Barta's bound for the XY model on a vertex-sharing pair of tetrahedra

For 7 spins 1/2, H = Σ (−SᵢˣSⱼˣ − SᵢʸSⱼʸ) over 12 bonds: 1–2, 1–3, 1–4, 2–3, 2–4, 3–4, 4–5, 4–6, 4–7, 5–6, 5–7, 6–7. Bound the lowest energy E with total Sᶻ = 1/2, and the step from E to the lowest energy with Sᶻ = 3/2.

Bounds are rounded outwards (lower ones down, upper ones up) unless marked “about”, and the stars' minima are rounded down. Errors and the step's range come from the printed bounds.

Every exchange element is −1/2, though the graph has odd loops, so E ≥ min Hψ/ψ for any ψ > 0 on the 35 configurations with 3 spins down. If a counts antiparallel bonds, ψ = 1 has Hψ/ψ = −0.5a. As a is at most 8 and averages 12×2×3×4/(7×6) = 48/7, −4 ≤ E ≤ −3.428.

Take ψ = tᵃ with t = 1.22. Exchanging an antiparallel bond's spins adds −½t^(the change in a) to the diagonal energy. The worst configuration at each a:
a | configurations | down spins of the worst | Hψ/ψ
8 | 9 | {1,4,5} | −½(4 + 4t⁻¹) ≥ −3.640
7 | 18 | {1,2,5} | −½(2t + 4 + t⁻¹) ≥ −3.630
6 | 6 | {1,2,4} | −½(3t + 2 + t⁻³) ≥ −3.106
3 | 2 | {1,2,3} | −½(3t³) ≥ −2.724
So E ≥ −3.640. Raising t worsens the row a = 7, and lowering it a = 8. Numerically, those values of a hold 52% and 41% of the true state's weight.

For comparison, a star of d bonds with Sᶻ = m has its lowest level at −Δ/4 − ½√((d+1)²/4 + (Δ² − 1)m²) if |m| ≤ (d − 1)/2, where Δ = 0 is the zz coupling. Its polarized states, at Δd/4, lie higher. H is half the sum of the stars of 3 and 6 bonds around every site, with the minima −4/4 and −½√(3.5² − 1×0.5²), so E ≥ ½(−6×1 − 1.733) = −3.8665.

The eigenvector certifies −3.58114 ≤ E ≤ −3.58113. Barta's and Rayleigh's bounds, each optimized, with parameters counted after symmetry and errors relative to that upper end:
  tᵃ (1 parameter): −3.633 (1.4%) and −3.5741 (0.20%)
  a factor per bond and site (2 parameters): −3.5894 (0.23%) and −3.58109 (0.0011%)
  + pairs at distance 2 (2 parameters): −3.5894 (0.23%) and −3.58109 (0.0011%)
Rayleigh's best t is about 1.335, and at its unrounded value Barta's bound is about −3.71.

With 2 spins down, such functions give [−3.00001, −2.99999]. So by them alone the step lies between −3.00001 + 3.58109 = 0.58108 and −2.99999 + 3.5894 = 0.58941. That sector's eigenvector certifies [−3.00001, −2.99999], and the two eigenvectors narrow the difference to [0.58112, 0.58115].